Effective mass along ∇z from the ground state's density, in a tetragonal lattice with space group P4mm

In the infinite continuum, H = −∇² + (∇²√ρ)/√ρ has ground state √ρ, where

ρ = 1 + 0.3 C₁ + 0.3 C₂ + 0.3 C₃
C₁ = cos z
C₂ = sin z
C₃ = cos x cos z + cos y cos z

The coordinates are the phases of the reciprocal basis vectors, in which ∇² = ∂x² + ∂y² + 0.25∂z². For small k along ∇z the lowest band is φ|k|². Bound φ = m/m*, which is also a mean-field condensate's superfluid fraction at this density.

Bounds are rounded outwards (lower ones down, upper ones up). Percentages come from the printed numbers.

For periodic u, the state √ρ exp(iκ(z + u)) has energy κ²J, where J = ⟨ρ|∇(z + u)|²⟩ is a mean over the cell. The best u is exact to order κ², so φ = min J/0.25. Subdividing the cell proves 0.05 ≤ ρ ≤ 1.95, so φ ≥ 0.05. By Cauchy–Schwarz, any conserved current also gives a lower bound. A uniform one gives φ ≥ 1/⟨1/ρ⟩ ≥ 0.80, and straight streamlines (Leggett) the mean of each line's harmonic mean, φ ≥ 0.84. At fixed z, ρ averages to 1 + 0.3 cos z + 0.3 sin z, so the best u(z) gives the harmonic mean of that, φ ≤ 0.91.

Any u has a residual r = ∇·ρ∇(z + u), and correcting it would lower J by exactly ⟨r (−∇·ρ∇)⁻¹ r⟩. Replacing ρ there by its extremes puts the minimum between J − R/0.05 and J − R/1.95, where R = ⟨r (−∇²)⁻¹ r⟩. These ten waves are needed, with −∇²f = tf:

wave | t | mean square
f₁ = cos z | 0.25 | 1/2
f₂ = sin z | 0.25 | 1/2
f₃ = cos x sin z + cos y sin z | 1.25 | 1/2
f₄ = cos x + cos y | 1 | 1
f₅ = cos 2z | 1 | 1/2
f₆ = sin 2z | 1 | 1/2
f₇ = cos x cos 2z + cos y cos 2z | 2 | 1/2
f₈ = cos x sin 2z + cos y sin 2z | 2 | 1/2
f₉ = cos x cos y sin 2z | 3 | 1/8
f₁₀ = cos 2x sin 2z + cos 2y sin 2z | 5 | 1/2

∇z·∇C₁ = −0.25 f₂, ∇z·∇C₂ = 0.25 f₁ and ∇z·∇C₃ = −0.25 f₃. So u = 0 has r = 0.075 f₁ − 0.075 f₂ − 0.075 f₃ and R = 0.075²×(1/2)/0.25 + 0.075²×(1/2)/0.25 + 0.075²×(1/2)/1.25 ≈ 0.02475, giving −0.98 ≤ φ ≤ 0.95, which gains nothing from below. Next vary u in f₁, f₂ and f₃.

−∇·(C₁∇f₁) = (1/4) f₅
−∇·(C₂∇f₁) = (1/4) f₆
−∇·(C₃∇f₁) = (1/4) f₇
−∇·(C₁∇f₂) = (1/4) f₆
−∇·(C₂∇f₂) = −(1/4) f₅
−∇·(C₃∇f₂) = (1/4) f₈
−∇·(C₁∇f₃) = (3/4) f₈
−∇·(C₂∇f₃) = (1/2) f₄ − (3/4) f₇
−∇·(C₃∇f₃) = (1/4) f₆ + (3/2) f₉ + (5/8) f₁₀

With coefficients c₁, c₂ and c₃, J = 0.25 − 0.075 c₁ + 0.075 c₂ + 0.075 c₃ + 0.125 c₁² + 0.125 c₂² + 0.625 c₃². Near its minimum, u = 0.3 f₁ − 0.3 f₂ − 0.06 f₃ has J ≈ 0.225 and
r = 0.009 f₄ − 0.045 f₅ + 0.0045 f₆ − 0.036 f₇ + 0.036 f₈ + 0.027 f₉ + 0.01125 f₁₀.
Then R ≈ 0.001795 (its largest parts being 56% from f₅, 18% from f₈ and 18% from f₇), so 0.75 ≤ φ ≤ 0.90. The best u has the symmetry of ∇z·∇ρ, and all such waves up to a cutoff give:

symmetrized waves in u | J/0.25 ≤ | φ ≥ | φ ≤ | width/(1 − φ) | time
7 with t ≤ 1.25 | 0.897 | 0.830 | 0.895 | 60% | 1 ms
18 with t ≤ 3.25 | 0.8924 | 0.8856 | 0.8923 | 6.2% | 1 ms
44 with t ≤ 7.25 | 0.89188 | 0.89085 | 0.89185 | 0.92% | 1 ms
100 with t ≤ 14 | 0.89179 | 0.89164 | 0.89178 | 0.13% | 3 ms
225 with t ≤ 26.25 | 0.891766 | 0.891753 | 0.891766 | 0.012% | 6 ms
500 with t ≤ 49.25 | 0.89176412 | 0.89176322 | 0.89176409 | 0.00080% | 18 ms

So 1.1213728 ≤ m*/m ≤ 1.1213740. Second order in ρ − 1 gives 1 − 0.02475/0.25, which is provably too high, by about 8.5% of 1 − φ. Along ∇x, φ lies in [0.979, 0.980], so that direction is lighter.

Changing the modulation gives:

ρ | second order | certified φ
1 + 0.15 C₁ + 0.15 C₂ + 0.15 C₃ | 0.975 | [0.974, 0.975]
1 + 0.3 C₂ + 0.3 C₃ | 0.946 | [0.943, 0.944]
1 + 0.3 C₁ + 0.3 C₃ | 0.946 | [0.942, 0.943]
1 + 0.3 C₁ + 0.3 C₂ | 0.910 | [0.905, 0.906]